Casimir inequalities for the spin-(5/2, 3/2) Heisenberg two-leg ladder

Each cell n ∈ ℤ has spins aₙ and bₙ of lengths 5/2 and 3/2 (ħ = 1), and

H = Σₙ [aₙ·aₙ₊₁ + bₙ·bₙ₊₁ − aₙ·bₙ].

Bound the ground-state energy per cell, e, in exact rationals by adding angular momenta.

Bounds and percentage ranges are rounded outwards (lower ends down, upper ends up). The gap and percentages come from the printed bounds.

Averaged over n, let x = ⟨aₙ·aₙ₊₁⟩, y = ⟨bₙ·bₙ₊₁⟩ and z = ⟨aₙ·bₙ⟩, so that e = x + y − z. A block here is two groups of spins, with one coupling inside each and one between them. The pairs in a group of total length A add up to [A(A + 1) − Σs(s + 1)]/2, and groups of lengths A ≥ B have a scalar product in [−B(A + 1), AB]. A block's lowest level is a linear inequality on the means, and a linear program combines these.

Single bonds give x ≥ −35/4, y ≥ −15/4 and z ≤ 15/4, so e ≥ −35/4 − 15/4 − 15/4 = −65/4 = −16.25.

Blocks of three spins:
- a₂·(a₁ + a₃) ≥ −5/2×(5 + 1), so x ≥ −15/2 (the last optimum had −35/4).
- b₂·(b₁ + b₃) ≥ −3/2×(3 + 1), so y ≥ −3 (was −15/4).
Then e = x + y − z ≥ −15/2 − 3 − 15/4 = −57/4 = −14.25. An optimal point is x = −15/2, y = −3, z = 15/4. Such blocks of four, five or six gain nothing in x, y and z alone.

All two-group blocks of up to six among seven consecutive spins (ordered a₁, b₁, a₂, …), with 10 unknowns, stay at −57/4.

From above, take products of blocks in which two groups at full length are coupled to their least total spin. The projection theorem gives the moments, and a bond between blocks has their product. Periods of 1, 2, 3 and 4 cells were searched.
- Single spins, repeated every two cells: point a₁, b₁ up and a₂, b₂ down. Then x = −25/4, y = −9/4 and z = 15/4, so e ≤ −49/4 = −12.25.
- Pairs: nothing lower was found.
- Up to five spins: nothing lower was found.

Numerically, weighted clusters of 6 spins certify e ≥ −13.618 (0.1 s for the best cluster tried), and a matrix-product state of bond dimension 32 certifies e ≤ −13.301 (1 s). The gap between the rational bounds −57/4 and −49/4 is 2.00, about 15% of |e| ≈ 13.301. By the numerical bounds, the rational lower bound's own error is 31 to 48% of that gap.

The matrix-product state has x = −7.044, y = −2.655 and z = 3.602 (uncertified). Its excess over −57/4, which includes its own error, is the sum of each inequality's slack times its multiplier:

inequality | slack | multiplier | product
x ≥ −15/2 | 0.456 | 1 | 0.456
y ≥ −3 | 0.345 | 1 | 0.345
z ≤ 15/4 | 0.148 | 1 | 0.148

These products, from the rounded means, add up to 0.949.